Effective mass along ∇z from the ground state's density, in an orthorhombic lattice with space group P222

In the infinite continuum, H = −∇² + (∇²√ρ)/√ρ has ground state √ρ, where

ρ = 1 − 0.2 C₁ + 0.4 C₂ + 0.3 C₃ + 0.3 C₄
C₁ = cos y
C₂ = cos x
C₃ = cos z
C₄ = sin x sin y sin z

The coordinates are the phases of the reciprocal basis vectors, in which ∇² = ∂x² + 0.75∂y² + 1.25∂z². For small k along ∇z the lowest band is φ|k|². Bound φ = m/m*, which is also a mean-field condensate's superfluid fraction at this density.

Bounds are rounded outwards (lower ones down, upper ones up). Percentages come from the printed numbers.

For periodic u, the state √ρ exp(iκ(z + u)) has energy κ²J, where J = ⟨ρ|∇(z + u)|²⟩ is a mean over the cell. The best u is exact to order κ², so φ = min J/1.25. Subdividing the cell proves 0.09 ≤ ρ ≤ 1.91, so φ ≥ 0.09. By Cauchy–Schwarz, any conserved current also gives a lower bound. A uniform one gives φ ≥ 1/⟨1/ρ⟩ ≥ 0.78, and straight streamlines (Leggett) the mean of each line's harmonic mean, φ ≥ 0.93. At fixed z, ρ averages to 1 + 0.3 cos z, so the best u(z) gives the harmonic mean of that, φ ≤ 0.954.

Any u has a residual r = ∇·ρ∇(z + u), and correcting it would lower J by exactly ⟨r (−∇·ρ∇)⁻¹ r⟩. Replacing ρ there by its extremes puts the minimum between J − R/0.09 and J − R/1.91, where R = ⟨r (−∇²)⁻¹ r⟩. These twelve waves are needed, with −∇²f = tf:

wave | t | mean square
f₁ = sin z | 1.25 | 1/2
f₂ = sin x sin y cos z | 3 | 1/8
f₃ = sin x sin y | 1.75 | 1/4
f₄ = cos y sin z | 2 | 1/4
f₅ = cos x sin z | 2.25 | 1/4
f₆ = sin 2z | 5 | 1/2
f₇ = sin x sin 2y cos z | 5.25 | 1/8
f₈ = sin 2x sin y cos z | 6 | 1/8
f₉ = sin x sin y cos 2z | 6.75 | 1/8
f₁₀ = cos 2y sin 2z | 8 | 1/4
f₁₁ = cos 2x sin 2z | 9 | 1/4
f₁₂ = cos 2x cos 2y sin 2z | 12 | 1/8

∇z·∇C₁ = 0, ∇z·∇C₂ = 0, ∇z·∇C₃ = −1.25 f₁ and ∇z·∇C₄ = 1.25 f₂. So u = 0 has r = −0.375 f₁ + 0.375 f₂ and R = 0.375²×(1/2)/1.25 + 0.375²×(1/8)/3 ≈ 0.06211, giving 0.447 ≤ φ ≤ 0.974, which gains nothing from below. Next vary u in f₁ and f₂.

−∇·(C₁∇f₁) = (5/4) f₄
−∇·(C₂∇f₁) = (5/4) f₅
−∇·(C₃∇f₁) = (5/4) f₆
−∇·(C₄∇f₁) = −(5/4) f₉
−∇·(C₁∇f₂) = (15/8) f₇
−∇·(C₂∇f₂) = 2 f₈
−∇·(C₃∇f₂) = (7/8) f₃ + (17/8) f₉
−∇·(C₄∇f₂) = (5/16) f₆ − (1/2) f₁₀ − (9/16) f₁₁ + (3/4) f₁₂

With coefficients c₁ and c₂, J = 1.25 + 0.375 c₁ − 0.09375 c₂ + 0.625 c₁² + 0.375 c₂². Near its minimum, u = −0.3 f₁ + 0.12 f₂ has J ≈ 1.1879 and
r = 0.015 f₂ − 0.0315 f₃ − 0.075 f₄ + 0.15 f₅ + 0.10125 f₆ + 0.045 f₇ − 0.096 f₈ − 0.189 f₉ + 0.018 f₁₀ + 0.02025 f₁₁ − 0.027 f₁₂.
Then R ≈ 0.00531 (its largest parts being 47% from f₅, 19% from f₆ and 13% from f₄), so 0.903 ≤ φ ≤ 0.949. The best u has the symmetry of ∇z·∇ρ, and all such waves up to a cutoff give:

symmetrized waves in u | J/1.25 ≤ | φ ≥ | φ ≤ | width/(1 − φ) | time
6 with t ≤ 3 | 0.948 | 0.925 | 0.947 | 40% | 1 ms
14 with t ≤ 5.75 | 0.947 | 0.933 | 0.946 | 23% | 1 ms
33 with t ≤ 9.75 | 0.9448 | 0.9432 | 0.9447 | 2.7% | 1 ms
75 with t ≤ 17 | 0.94455 | 0.94427 | 0.94453 | 0.47% | 6 ms
166 with t ≤ 29 | 0.944505 | 0.944466 | 0.944503 | 0.067% | 8 ms
367 with t ≤ 48.75 | 0.9444985 | 0.9444957 | 0.9444984 | 0.0049% | 22 ms
494 with t ≤ 59.25 | 0.94449814 | 0.94449721 | 0.94449810 | 0.0016% | 27 ms

So 1.05876337 ≤ m*/m ≤ 1.05876438. Second order in ρ − 1 gives 1 − 0.06211/1.25, which is provably too high, by about 10% of 1 − φ. Along ∇x, φ lies in [0.9074, 0.9075], so that direction is heavier. Along ∇y, φ lies in [0.9751, 0.9752], so that direction is lighter.

Changing the modulation gives:

ρ | second order | certified φ
1 − 0.1 C₁ + 0.2 C₂ + 0.15 C₃ + 0.15 C₄ | 0.9876 | [0.9872, 0.9873]
1 + 0.4 C₂ + 0.3 C₃ + 0.3 C₄ | 0.9503 | [0.9457, 0.9458]
1 − 0.2 C₁ + 0.3 C₃ + 0.3 C₄ | 0.9503 | [0.9479, 0.9480]
1 − 0.2 C₁ + 0.4 C₂ + 0.3 C₄ | 0.9953 | [0.9950, 0.9951]
1 − 0.2 C₁ + 0.4 C₂ + 0.3 C₃ | 0.9550 | [0.9502, 0.9503]